Ground-state positivity for the transverse-field Ising model on a single bond

Each site has a spin ½ with Pauli matrices X, Y, Z, and a string is a product of these. Without a trial state, bound ⟨O⟩ from below in every ground state, for
  (a) H = −Z₁Z₂ − X₁ − X₂
    O = Z₁Z₂
  (b) H = −Z₁Z₂ − 2X₁ − 2X₂
    O = Z₁Z₂
  (c) H = Z₁Z₂ − X₁ − X₂
    O = X₁
  (d) H = −2Z₁Z₂ − 3X₁ − 3X₂
    O = X₁

Lower bounds are rounded down. Percentages come from the rounded numbers as printed.

(a) No operator A can lower a ground state's energy E₀, so ⟨A†[H, A]⟩ = ⟨A†(H − E₀)A⟩ ≥ 0. Write Re for the Hermitian part. A commutator with H has mean 0 in any eigenstate. Take
  A₁ = 2Y₁ − iX₁Z₂ + 6iZ₁ + 4Y₁X₂
    [H, A₁] = 4iX₁Z₂ − 14Y₁ + 2X₁Y₂ − 4iZ₁ − 8iZ₁X₂
    Re(A₁†[H, A₁]) = −56 + 30Z₁Z₂ + 124X₁ + 32X₁X₂ − 102X₂ + 20Y₁Y₂
  A₂ = X₁Y₂ + iZ₂
    [H, A₂] = −2Y₂ − 2iX₁Z₂
    Re(A₂†[H, A₂]) = −4X₁ + 4X₂
  i[H, Y₁Z₂]/2 = −X₁ + Z₁Z₂ − Y₁Y₂, whose mean is 0
  i[H, Z₁Y₂]/2 = −X₂ − Y₁Y₂ + Z₁Z₂, whose mean is 0
Let W = 19Re(A₁†[H, A₁]) + 580Re(A₂†[H, A₂]) + 8(i[H, Y₁Z₂]/2) + 382(i[H, Z₁Y₂]/2), and compare it with O term by term:
operator | coefficient in W | in 960·O
Z₁Z₂ | 19·30 + 8 + 382 = 960 | 960
X₁ | 19·124 + 580·(−4) + 8·(−1) = 28 | 0
X₁X₂ | 19·32 = 608 | 0
X₂ | 19·(−102) + 580·4 + 382·(−1) = 0 | 0
Y₁Y₂ | 19·20 + 8·(−1) + 382·(−1) = −10 | 0
1 | 19·(−56) = −1064 | 0
So 960·O = W + 1064 − 28X₁ − 608X₁X₂ + 10Y₁Y₂. As ⟨W⟩ ≥ 0 and no string's mean exceeds 1 in size, ⟨O⟩ ≥ (1064 − 28 − 608 − 10)/960 = 209/480 ≥ 0.4354.

Numerically (uncertified) the mean is 0.447, of which the bound proves 97%.

(b) Take
  A₁ = 4X₁ + iY₁Z₂
    [H, A₁] = −8iY₁Z₂ − 2X₁ + 4Z₁Z₂ − 4Y₁Y₂
    Re(A₁†[H, A₁]) = −16 + 34Z₁Z₂ + 4X₁ + 4X₂
  i[H, Y₁Z₂]/2 = −X₁ + 2Z₁Z₂ − 2Y₁Y₂, whose mean is 0
  i[H, Z₁Y₂]/2 = −X₂ − 2Y₁Y₂ + 2Z₁Z₂, whose mean is 0
Let W = 7Re(A₁†[H, A₁]) − 27(i[H, Y₁Z₂]/2) + 28(i[H, Z₁Y₂]/2):
operator | in W | in 240·O
Z₁Z₂ | 7·34 − 27·2 + 28·2 = 240 | 240
X₁ | 7·4 − 27·(−1) = 55 | 0
X₂ | 7·4 + 28·(−1) = 0 | 0
Y₁Y₂ | −27·(−2) + 28·(−2) = −2 | 0
1 | 7·(−16) = −112 | 0
So 240·O = W + 112 − 55X₁ + 2Y₁Y₂. Thus ⟨O⟩ ≥ (112 − 55 − 2)/240 = 11/48 ≥ 0.2291.

Numerically the mean is 0.243, of which the bound proves 94%.

(c) Squares have nonnegative means in any state. Take
  A₁ = 4Z₁ − 3iY₁
    [H, A₁] = −6X₁Z₂ + 8iY₁ − 6Z₁
    Re(A₁†[H, A₁]) = −48 − 18Z₁Z₂ + 50X₁
  A₂ = 3Z₁ − 2iY₁ + 2Z₂
    A₂†A₂ = 17 − 12X₁ + 12Z₁Z₂
Let W = 2Re(A₁†[H, A₁]) + 3A₂†A₂:
operator | in W | in 64·O
X₁ | 2·50 + 3·(−12) = 64 | 64
Z₁Z₂ | 2·(−18) + 3·12 = 0 | 0
1 | 2·(−48) + 3·17 = −45 | 0
So 64·O = W + 45. As ⟨W⟩ ≥ 0, ⟨O⟩ ≥ 45/64 ≥ 0.7031.

Numerically the mean is 0.894, of which the bound proves 79%.

(d) Take
  A₁ = 9Z₁ − 7iY₁
    [H, A₁] = 28X₁Z₂ + 54iY₁ − 42Z₁
    Re(A₁†[H, A₁]) = −756 + 196Z₁Z₂ + 780X₁
  A₂ = 4 − 7Z₁Z₂ + 6iY₁Z₂
    A₂†A₂ = 101 − 56Z₁Z₂ − 84X₁
Let W = 2Re(A₁†[H, A₁]) + 7A₂†A₂:
operator | in W | in 972·O
X₁ | 2·780 + 7·(−84) = 972 | 972
Z₁Z₂ | 2·196 + 7·(−56) = 0 | 0
1 | 2·(−756) + 7·101 = −805 | 0
So 972·O = W + 805. Thus ⟨O⟩ ≥ 805/972 ≥ 0.8281.

Numerically the mean is 0.949, of which the bound proves 87%.